The Neumann gap of a polyomino of 22 squares

· · A B · · · ·
· · C D · E · ·
· · · F G H I J
K L M N O P · ·
· Q R S T U · ·
· · · V · · · ·

With ∂ψ/∂n = 0 on the boundary of these 22 unit squares, the continuum −∇² has λ₁ = 0. Bound λ₂. Does the Payne–Weinberger bound for convex regions survive?

Bounds are rounded outwards (lower ones down, upper ones up). Widths come from the printed bounds.

Let m be the mean of ψ on a square. Over adjacent pairs, Σ(m − m′)² ≤ ∫|∇ψ|², and the variance within the squares is at most ∫|∇ψ|²/π². Adding the variances between and within them gives 1/λ₂ ≤ 1/a + 1/π², where a is the gap of the squares' graph Laplacian.

Dropping AC, GO, HP, QR, RS, ST and TU leaves a tree. Join every pair of squares by its path. By Cauchy–Schwarz, 22/a is at most the largest total length of the paths through one link.

link | smaller side | sizes | each side's summed distances to it | total length
FN | ABCDEFGHIJ | 10, 12 | 21, 22 | 10×12 + 12×21 + 10×22 = 592
FG | EGHIJ | 5, 17 | 8, 42 | 5×17 + 17×8 + 5×42 = 431
MN | KLMQR | 5, 17 | 6, 42 | 5×17 + 17×6 + 5×42 = 397
GH | EHIJ | 4, 18 | 4, 59 | 4×18 + 18×4 + 4×59 = 380
DF | ABCD | 4, 18 | 4, 47 | 4×18 + 18×4 + 4×47 = 332
NO | OPTU | 4, 18 | 4, 45 | 4×18 + 18×4 + 4×45 = 324
LM | KLQ | 3, 19 | 2, 60 | 3×19 + 19×2 + 3×60 = 275
HI | IJ | 2, 20 | 1, 78 | 2×20 + 20×1 + 2×78 = 216
BD | AB | 2, 20 | 1, 66 | 2×20 + 20×1 + 2×66 = 192
OP | PU | 2, 20 | 1, 64 | 2×20 + 20×1 + 2×64 = 188
NS | SV | 2, 20 | 1, 50 | 2×20 + 20×1 + 2×50 = 160
IJ | J | 1, 21 | 0, 98 | 21 + 98 = 119
AB | A | 1, 21 | 0, 86 | 21 + 86 = 107
PU | U | 1, 21 | 0, 84 | 21 + 84 = 105
EH | E | 1, 21 | 0, 80 | 21 + 80 = 101
KL | K | 1, 21 | 0, 80 | 21 + 80 = 101
LQ | Q | 1, 21 | 0, 80 | 21 + 80 = 101
SV | V | 1, 21 | 0, 70 | 21 + 70 = 91
CD | C | 1, 21 | 0, 68 | 21 + 68 = 89
OT | T | 1, 21 | 0, 66 | 21 + 66 = 87
MR | R | 1, 21 | 0, 64 | 21 + 64 = 85

So a ≥ 11/296 and λ₂ ≥ 0.0370. The full Laplacian has the diagonal (2, 2, 2, 3, 1, 3, 3, 4, 2, 1, 1, 3, 3, 4, 4, 3, 2, 3, 4, 3, 2, 1). With 0.143 taken off it, the pivots are 1.86, 1.32, 1.10, 0.293, 0.857, −0.557, 4.65, 2.48, 1.45, 0.169, 0.857, 1.69, 2.27, 4.37, 3.53, 1.47, 1.09, 0.854, 2.00, 1.95, 0.445, 0.029. Only F's is negative, so a > 0.143 and λ₂ ≥ 0.140. From above, try a bilinear ψ with these corner values:

  ·   ·  22  22  22   ·   ·   ·   ·
  ·   ·  21  20  19   2   2   ·   ·
  ·   ·  20  14   8   2   2   2   2
−18 −16 −12  −3   1   1   1   2   2
−18 −16 −12  −8  −4  −2  −1   ·   ·
  · −14 −13  −9  −7  −3  −2   ·   ·
  ·   ·   ·  −9  −9   ·   ·   ·   ·

Summed from A to V, ∫|∇ψ|² = (16 + 40 + 172 + 532 + 0 + 970 + 186 + 6 + 4 + 0 + 24 + 96 + 316 + 246 + 106 + 40 + 48 + 102 + 82 + 82 + 12 + 16)/6 = 516, ∫ψ² = (16264 + 15520 + 12736 + 8632 + 144 + 1360 + 408 + 84 + 112 + 144 + 10416 + 7104 + 2908 + 564 + 88 + 22 + 6828 + 4020 + 1804 + 616 + 150 + 2608)/36 = 7711/3 and ∫ψ = 1. Without its mean, ψ gives λ₂ ≤ 0.201. On triangles of diameter h, Crouzeix–Raviart elements with Liu's correction, and conforming linear ones, give these lower and upper bounds:

h | edges | lower | upper | width/upper | time
1 | 148 | 0.157 | 0.206 | 24% | 9 ms
1/2 | 560 | 0.170 | 0.191 | 11% | 20 ms
1/4 | 2176 | 0.1767 | 0.1844 | 4.2% | 40 ms
1/8 | 8576 | 0.1790 | 0.1821 | 1.7% | 0.3 s (also bounding λ₃ to λ₆)

The farthest corners are 8 apart across and 2 in height. For a convex region, Payne and Weinberger would give λ₂ ≥ π²/68 = 0.145. Here it happens to hold, since λ₂ ≥ 0.1790.